A sum of squares for the XY model on a graph of five sites and five bonds

Each site has a spin ½ with Pauli matrices X, Y, Z, and a string is a product of these. Enclose the lowest eigenvalue E₀ of
  (a) H = X₁X₂ + X₂X₃ − X₂X₄ − X₂X₅ + 2X₄X₅ − Y₁Y₂ − Y₂Y₃ − Y₂Y₄ − Y₂Y₅ + Y₄Y₅
  (b) H = X₁X₂ + X₂X₃ + X₂X₄ + X₂X₅ + X₄X₅ + Y₁Y₂ + Y₂Y₃ + Y₂Y₄ + Y₂Y₅ + Y₄Y₅
  (c) H = −X₁X₂ − X₂X₃ − X₂X₄ − X₂X₅ − 2X₄X₅ − Y₁Y₂ − Y₂Y₃ − Y₂Y₄ − Y₂Y₅ − Y₄Y₅

Bounds are rounded outwards (lower ones down, upper ones up). Unless stated otherwise, percentages come from the rounded numbers as printed.

(a) Giving each term its own lowest eigenvalue, E₀ ≥ −11. The aim is to write the energy as a constant plus squares A†A, whose means cannot be negative. H is unchanged by the site permutations (1 3) and (4 5). Average the ground state over the group that these generate, and write ≃ between operators that then have equal means. Then H ≃ 2X₁X₂ − 2X₂X₄ + 2X₄X₅ − 2Y₁Y₂ − 2Y₂Y₄ + Y₄Y₅. In A†A, two strings with real coefficients leave a cross term only if they commute, and a relative factor i reverses that. Take
  A₁ = 2 − X₂X₅ + 2X₄X₅ − Y₂Y₄ − Y₂Y₅ − iX₂Y₄Z₅
    A₁†A₁ = 12 − 4X₂X₅ + 8X₄X₅ − 4Y₂Y₄ − 4Y₂Y₅ − 4X₂X₄ + 4Y₄Y₅ ≃ 12 − 8X₂X₄ + 8X₄X₅ − 8Y₂Y₄ + 4Y₄Y₅
  A₂ = 3Y₂ − 2Y₃ − 2iX₁Z₂
    A₂†A₂ = 17 − 12Y₂Y₃ + 12X₁X₂ ≃ 17 − 12Y₁Y₂ + 12X₁X₂
Let W = 3A₁†A₁ + 2A₂†A₂, and compare it with the energy term by term:
operator | coefficient in W | in 12H
X₁X₂ | 2·12 = 24 | 24
X₂X₄ | 3·(−8) = −24 | −24
X₄X₅ | 3·8 = 24 | 24
Y₁Y₂ | 2·(−12) = −24 | −24
Y₂Y₄ | 3·(−8) = −24 | −24
Y₄Y₅ | 3·4 = 12 | 12
1 | 3·12 + 2·17 = 70 | 0
So 12H ≃ W − 70. As ⟨W⟩ ≥ 0, E₀ ≥ −35/6 ≥ −5.8334.

For an upper bound, take these blocks side by side (unnormalized, with Z = 1 on ↑):
  3|↑↑↑⟩ − 2|↑↓↓⟩ − 2|↓↓↑⟩ on sites 1, 2 and 3, with ⟨X₂⟩ = ⟨Y₂⟩ = 0, ⟨X₁X₂⟩ = ⟨X₂X₃⟩ = −12/17, ⟨Y₁Y₂⟩ = ⟨Y₂Y₃⟩ = 12/17
  |↑↓⟩ − |↓↑⟩ on sites 4 and 5, with ⟨X₄⟩ = ⟨Y₄⟩ = ⟨X₅⟩ = ⟨Y₅⟩ = 0, ⟨X₄X₅⟩ = ⟨Y₄Y₅⟩ = −1
A term's mean is the product of its parts' means in the blocks. This gives ⟨H⟩ = −12/17 − 12/17 + 2·(−1) − 12/17 − 12/17 − 1 = −99/17 ≤ −5.8235.

Hence −5.8334 ≤ E₀ ≤ −5.8235, a gap of 0.17% of the trial energy's depth below the spectrum's mean (at 0). Numerically (uncertified) E₀ ≈ −5.82843, so the lower bound has 50% of the slack. Of the unrounded lower bound's slack in the ground state, in shares rounded to add up, the squares in turn hold 0%, 100%.

(b) Term by term, E₀ ≥ −10. Average as before. Then H ≃ 2X₁X₂ + 2X₂X₄ + X₄X₅ + 2Y₁Y₂ + 2Y₂Y₄ + Y₄Y₅. Take
  A₁ = 2 + 2Y₂Y₄ + Y₂Y₅ + 2Y₄Y₅ − iY₂Z₄X₅ − 2iZ₂Y₄X₅ − 2Z₂Z₄
    A₁†A₁ = 22 + 12Y₂Y₄ + 12Y₂Y₅ + 12Y₄Y₅ − 8Z₂Z₄ + 12X₄X₅ + 12X₂X₅ + 12X₂X₄ − 2Z₄Z₅ − 8Z₂Z₅ ≃ 22 + 24Y₂Y₄ + 12Y₄Y₅ − 16Z₂Z₄ + 12X₄X₅ + 24X₂X₄ − 2Z₄Z₅
  A₂ = 3X₁ + 4X₂ + 3iZ₂Y₃ − iY₂Z₄ − iY₂Z₅
    A₂†A₂ = 36 + 24X₁X₂ + 24Y₂Y₃ + 8Z₂Z₄ + 8Z₂Z₅ + 2Z₄Z₅ ≃ 36 + 24X₁X₂ + 24Y₁Y₂ + 16Z₂Z₄ + 2Z₄Z₅
Let W = A₁†A₁ + A₂†A₂:
operator | in W | in 12H
X₁X₂ | 24 | 24
X₂X₄ | 24 | 24
X₄X₅ | 12 | 12
Y₁Y₂ | 24 | 24
Y₂Y₄ | 24 | 24
Y₄Y₅ | 12 | 12
Z₂Z₄ | −16 + 16 = 0 | 0
Z₄Z₅ | −2 + 2 = 0 | 0
1 | 22 + 36 = 58 | 0
So 12H ≃ W − 58. Thus E₀ ≥ −29/6 ≥ −4.8334.

For an upper bound, start from the uniform mixture with X₁X₂ = X₂X₃ = X₄X₅ = Y₄Y₅ = −1. With c = cos θ and s = sin θ, U = exp(iθG/2) has U†PU = cP + i·sPG if P anticommutes with G. Apply U in turn for
  G = X₁Z₂Y₃, c₁ = 21/29, s₁ = −20/29
  G = Y₁Z₂X₃, c₂ = 21/29, s₂ = −20/29
Only products of the fixed strings have nonzero means in the starting state, so ⟨X₁X₂⟩ = −c₁ = −21/29, ⟨X₂X₃⟩ = −c₂ = −21/29, ⟨X₂X₄⟩ = ⟨X₂X₅⟩ = ⟨Y₂Y₄⟩ = ⟨Y₂Y₅⟩ = 0, ⟨X₄X₅⟩ = ⟨Y₄Y₅⟩ = −1, ⟨Y₁Y₂⟩ = s₂ = −20/29, ⟨Y₂Y₃⟩ = s₁ = −20/29. This gives ⟨H⟩ = −21/29 − 21/29 − 1 − 20/29 − 20/29 − 1 = −140/29 ≤ −4.8275.

Hence −4.8334 ≤ E₀ ≤ −4.8275, a gap of 0.12% of the trial energy's depth below the spectrum's mean (at 0). Numerically E₀ ≈ −4.82843, so the lower bound has 84% of the slack. The squares hold 0%, 100%.

(c) Term by term, E₀ ≥ −11. Average as before. Then H ≃ −2X₁X₂ − 2X₂X₄ − 2X₄X₅ − 2Y₁Y₂ − 2Y₂Y₄ − Y₄Y₅. Take
  A₁ = 2 + 2X₁X₂ − 6X₂X₄ + iY₁Z₂X₄ + 3iX₂Z₄Y₅
    A₁†A₁ = 54 + 8X₁X₂ − 24X₂X₄ − 24X₁X₄ − 12Y₁Y₂ − 36Y₄Y₅ + 6Y₁Y₂Y₄Y₅
  A₂ = 10Y₂Y₄ − iZ₂Y₃X₄ + 6iX₁Z₂Y₄ + 3iZ₂Y₄X₅ − 2X₁X₄ − 6Y₃Y₄ + 2Z₄Z₅
    A₂†A₂ = 190 − 120X₁X₂ − 60X₂X₅ − 120Y₂Y₃ + 36Z₂Z₄ + 4Z₂Y₃Y₄Z₅ + 36X₁X₅ + 24X₁Z₂X₄Z₅ + 12X₁Z₂Z₄X₅ ≃ 190 − 120X₁X₂ − 60X₂X₄ − 120Y₁Y₂ + 36Z₂Z₄ + 4Y₁Z₂Y₄Z₅ + 36X₁X₄ + 36X₁Z₂Z₄X₅
  A₃ = 3Y₂ − 4Y₅ + iZ₂X₃ + iZ₂X₄ − 3iX₄Z₅
    A₃†A₃ = 36 − 24Y₂Y₅ − 6X₂X₃ − 6X₂X₄ − 24X₄X₅ + 2X₃X₄ − 6Z₂X₃X₄Z₅ − 6Z₂Z₅ ≃ 36 − 24Y₂Y₄ − 6X₁X₂ − 6X₂X₄ − 24X₄X₅ + 2X₁X₄ − 6X₁Z₂Z₄X₅ − 6Z₂Z₄
Let W = 2A₁†A₁ + A₂†A₂ + 6A₃†A₃:
operator | in W | in 72H
X₁X₂ | 2·8 − 120 + 6·(−6) = −140 | −144
X₂X₄ | 2·(−24) − 60 + 6·(−6) = −144 | −144
X₄X₅ | 6·(−24) = −144 | −144
Y₁Y₂ | 2·(−12) − 120 = −144 | −144
Y₂Y₄ | 6·(−24) = −144 | −144
Y₄Y₅ | 2·(−36) = −72 | −72
X₁X₄ | 2·(−24) + 36 + 6·2 = 0 | 0
Y₁Y₂Y₄Y₅ | 2·6 = 12 | 0
Z₂Z₄ | 36 + 6·(−6) = 0 | 0
Y₁Z₂Y₄Z₅ | 4 | 0
X₁Z₂Z₄X₅ | 36 + 6·(−6) = 0 | 0
1 | 2·54 + 190 + 6·36 = 514 | 0
So 72H ≃ W − 514 − 4X₁X₂ − 12Y₁Y₂Y₄Y₅ − 4Y₁Z₂Y₄Z₅. As ⟨W⟩ ≥ 0 and no string's mean exceeds 1 in size, E₀ ≥ (−514 − 4 − 12 − 4)/72 = −89/12 ≥ −7.4167.

For an upper bound, start from the uniform mixture with X₁X₂ = X₂X₃ = X₄X₅ = Y₄Y₅ = 1. Apply U in turn for
  G = X₂Z₄Y₅, c₁ = 3/5, s₁ = 4/5
  G = Y₂X₄Z₅, c₂ = 24/25, s₂ = −7/25
  G = Y₁Z₂X₃, c₃ = 24/25, s₃ = −7/25
  G = X₁Z₂Y₃, c₄ = 24/25, s₄ = −7/25
Then ⟨X₁X₂⟩ = c₂c₄ = 576/625, ⟨X₂X₃⟩ = c₂c₃ = 576/625, ⟨X₂X₄⟩ = s₁c₂c₃c₄ = 55296/78125, ⟨X₂X₅⟩ = s₁c₃c₄ = 2304/3125, ⟨X₄X₅⟩ = c₂ = 24/25, ⟨Y₁Y₂⟩ = −c₂s₃ = 168/625, ⟨Y₂Y₃⟩ = −c₂s₄ = 168/625, ⟨Y₂Y₄⟩ = −c₁s₂c₃c₄ = 12096/78125, ⟨Y₂Y₅⟩ = −s₂c₃c₄ = 4032/15625, ⟨Y₄Y₅⟩ = c₁ = 3/5. This gives ⟨H⟩ = −576/625 − 576/625 − 55296/78125 − 2304/3125 − 2·(24/25) − 168/625 − 168/625 − 12096/78125 − 4032/15625 − 3/5 ≤ −6.7587.

Hence −7.4167 ≤ E₀ ≤ −6.7587, a gap of 9.7% of the trial energy's depth below the spectrum's mean (at 0). Numerically E₀ ≈ −7.1095, so the upper bound has 53% of the slack. The squares hold 17%, 23%, 10%, and the leftover terms 50%.